Ten spin-½ bosons on Haldane's sphere at 2l = 4 with Coulomb repulsion, total spin 1

N = 10 spin-½ bosons share the 5 orbitals of one Landau level on a sphere, a finite shell with l = 2. That is one flux quantum below the value 2l = (1/2) N of the bosonic integer Hall ν = 2 state. With n_m the number of pairs of angular momentum 2l − m (spin triplets for even m, singlets otherwise), and Haldane's pseudopotentials V_m as coefficients,
H = 1.0828 n₀ + 0.5732 n₁ + 0.4586 n₂ + 0.4115 n₃ + 0.3928 n₄.
These are the rounded values for 1/r (in units of e²/εℓ) in the n = 0 Landau level, with r the chord in magnetic lengths ℓ and radius √2. There is no neutralizing background. Bound the lowest energy E with total spin S = 1.

Bounds are rounded outwards (lower ones down, upper ones up), and the certificate's constant down. Gaps come from the printed numbers, and the shares of the excess are rounded to sum to 100%.

The 5 numbers n_m ≥ 0 sum to 45, of which S(S + 1)/2 + 3N(N − 2)/8 = 31 are triplets. Spread evenly over the pair states they give 33.04, the mean energy of all 3,150 states with S = S_z = 1. The best S = 1 vector in 980 occupation states (20 ms) gives E ≤ 28.98. Gaps to the upper bound are given as shares of the 4.06 gained below that mean.

Minimizing ⟨H⟩ over mean n_m, under conditions that every state obeys, bounds E from below. The rank-k density multipole has the square G_k = 10 + 2 Σ R_k(m) n_m ≥ 0, where the 6j symbol in R_k(m) = 5(−1)^m{2 2 4−m; 2 2 k} makes it a polynomial in x = (4 − m)(5 − m)/12 − 1: R₁ = x, R₂ = (12 x² + x − 4)/7. The spin density gives G′_k = 30 + 2 (Σ_triplet − 3 Σ_singlet) R_k n_m ≥ 0.
With G₁ alone, the minimum 27.85 has n₀ = 9, n₁ = 14 and n₂ = 22, where R₁ ≈ 0.667, 0, −0.500 and G₁ = 0.
With G₁ and G₂ alone, the minimum 28.58 has n₀ = 369/35, n₁ = 14, n₂ = 118/7 and n₄ = 3.6, where R₂ ≈ 0.286, −0.571, −0.214, 1.000 and G₁ = G₂ = 0.
Each row gives the bound, and the multipole that its minimum violates most (relative to its constant term), both from unrounded n_m.
conditions | E ≥ | gap | worst multipole | time
G_k, k ≤ 1 | 27.85 | 28% | G₂ = −10 | <1 ms
G_k, k ≤ 2 | 28.58 | 9.9% | all ≥ 0 | <1 ms
all G_k, G′_k | 28.58 | 9.9% | all ≥ 0 | <1 ms
Onsager's choice, subtracting the potential's own multipole expansion, gives 28.17 (gap 20%).

A rounded certificate for the full linear program subtracts
0.2373 G₁ + 0.0706 G₂ + 0.0722 (triplets − 31)
from H, leaving the constant −0.8408 and pair energies ≥ 0.6538. So E ≥ 45·0.6538 − 0.8408 ≥ 28.58. The best trial state's excess of 0.40 over that sits, by unrounded values, in G₂ (88%) and n₃ (11%), with the other 1% in smaller terms.

In all, 28.58 ≤ E ≤ 28.98.

The mean n_m at each optimum, and the structure factor from all the unrounded n_m (uncertified):
m | x | spread evenly | linear program | best trial
0 | 0.67 | 18.60 | 10.54 | 11.44
1 | 0 | 9.80 | 14.00 | 13.49
2 | −0.50 | 10.33 | 16.86 | 14.74
3 | −0.83 | 4.20 | 0 | 0.51
4 | −1.00 | 2.07 | 3.60 | 4.82
G_k/10 for k = 1, …, 4, linear program: 0, 0, 1.36, 2.50.
Best trial: 0.00, 0.50, 0.92, 2.56.

The same conditions, spin by spin:
S | E ≥ | E ≤
0 | 28.51 | 29.23
1 | 28.58 | 28.98
2 | 28.72 | 29.34
3 | 28.94 | 29.36
4 | 29.23 | 29.91
5 | 30.00 | 30.27
The ground state must have S ≤ 3. A Zeeman term −B S_z forces S = 5 when B > 1.04, and can't when 0 ≤ B < 0.32.